Grand potential of free fermions on the CdSO₄ net with two types of bond at T = 1

The infinite CdSO₄ net has sites A and B in each cell (r₁,r₂,r₃). With a bare letter meaning cell 0, the bonds of type 1 are the translates of A–A(0,1,0), A–B and A–B(0,0,−1); those of type 2 are the translates of B–B(1,0,0). Spinless fermions hop with the one-particle matrix h, whose elements are −3 on type 1 and −1 on type 2, with site energies 2 on A and 0 on B measured from the chemical potential. With Boltzmann's constant 1, bound W = 1/2 − T ln 2 − Ω, where Ω is the grand potential per site.

Bounds are rounded outwards (lower ones down, upper ones up), and the gaps between them come from the printed numbers.

Over h's eigenvalues ε, Ω = ⟨ε⟩/2 − T⟨ln 2cosh(ε/2T)⟩. So W is the mean of g(x) = ln cosh((1/2)√x) over the spectrum of x = h². As a sum of T ln(1 + x/ν²) over Matsubara frequencies ν, g has derivatives of alternating sign. The absolute entries of h map the site weights (3, 2) to (36, 22), at most 12 times as much, so x ≤ 144.

Summing the squares in a row of hᵏ gives the diagonal of h²ᵏ.
At A, h²: 4×3² + 2² = 40; h⁴: 40² + 2×12² + 8×9² + 2×6² + 4×3² = 2644; h⁶: 2×225² + 188² + 2×153² + 6×54² + 6×36² + 8×27² + 2×18² + 12×9² + 4×6² + 4×3² = 216316.
At B, h²: 2×3² + 2×1² = 20; h⁴: 20² + 6×9² + 2×6² + 4×3² + 2×1² = 996; h⁶: 2×153² + 2×54² + 2×39² + 5×36² + 10×27² + 6×18² + 8×9² + 4×6² + 4×3² + 2×1² = 72236.

For k = 0, 1, …, the moments mₖ = ⟨xᵏ⟩ begin 1, 30, 1820, 144276, 13156876, 1305764540, 137016820268, 14947536228200. The means of (144 − x)xᵏ begin 114, 2500, 117804, 7618868, 588825604, 51013273492.

A Gauss, Radau or Lobatto rule replaces the spectrum by a few weighted nodes with the same moments up to order K, fixing none, one or both ends of x's range as nodes. The others are the roots of a polynomial that is orthogonal under the weight which vanishes at those ends. The rule integrates a Hermite interpolant of g, whose remainder has one sign, so rules with a node at 0 give lower bounds and the others upper bounds.
K = 1: Lobatto gives (19/24) g(0) + (5/24) g(144), so W ≥ 1.105.
   Gauss gives g(30), so W ≤ 2.050.
K = 2: Radau gives (46/91) g(0) + (45/91) g(182/3), so W ≥ 1.583.
   Radau gives 0.9339 g(1250/57) + (230/3479) g(144) ≈ 1.548 + 0.351, so W ≤ 1.899.
K = 3: Lobatto gives 0.4232 g(0) + 0.54764 g(47.122) + 0.02913 g(144) ≈ 0 + 1.5006 + 0.1546, so W ≥ 1.655.
   Gauss, from the roots of 230x² − 22419x + 253970, gives 0.76277 g(13.085) + 0.23723 g(84.389) ≈ 0.8711 + 0.9252, so W ≤ 1.797.
K = 4: Radau, from the roots of 126985x² − 16515495x + 391243768, gives 0.32433 g(0) + 0.54354 g(31.15) + 0.13213 g(98.91) ≈ 0 + 1.142 + 0.565, so W ≥ 1.707.
   Radau, from the roots of 897457x² − 71755119x + 646173448, gives 0.68619 g(10.343) + 0.2996 g(69.61) + 0.01422 g(144) ≈ 0.6548 + 1.0422 + 0.0755, so W ≤ 1.773.

Gaps are relative to the last row's midpoint, W ≈ 1.74, and some odd K are skipped.
K | W ≥ | W ≤ | gap/W
5 | 1.720 | 1.754 | 2.0%
6 | 1.731 | 1.749 | 1.0%
7 | 1.7349 | 1.7434 | 0.49%
8 | 1.7374 | 1.7419 | 0.26%
10 | 1.7389 | 1.7403 | 0.080%
12 | 1.73938 | 1.73976 | 0.022%
14 | 1.73950 | 1.73963 | 0.0075%
These rules and 14 exact moments took 0.2 s. The high-temperature series begins with about 3.750 − 9.479 + 50.10 − 346.7 ≈ −302.3, with growing terms. At K = 8, knowing only x ≤ 288 gives W ≤ 1.7427, and having no ceiling W ≤ 1.7434, which multiply the gap by 1.2 and 1.3.

The derivatives of ½√x tanh(√x/2T) and of √x alternate too. At K = 14, the first gives the energy −1.76163 ≤ ⟨H − μN⟩ ≤ −1.76071 per site, hence for the entropy s = (⟨H − μN⟩ − Ω)/T, 0.1710 ≤ s ≤ 0.1721. The second gives −1.863 ≤ Ω ≤ −1.830 at T = 0.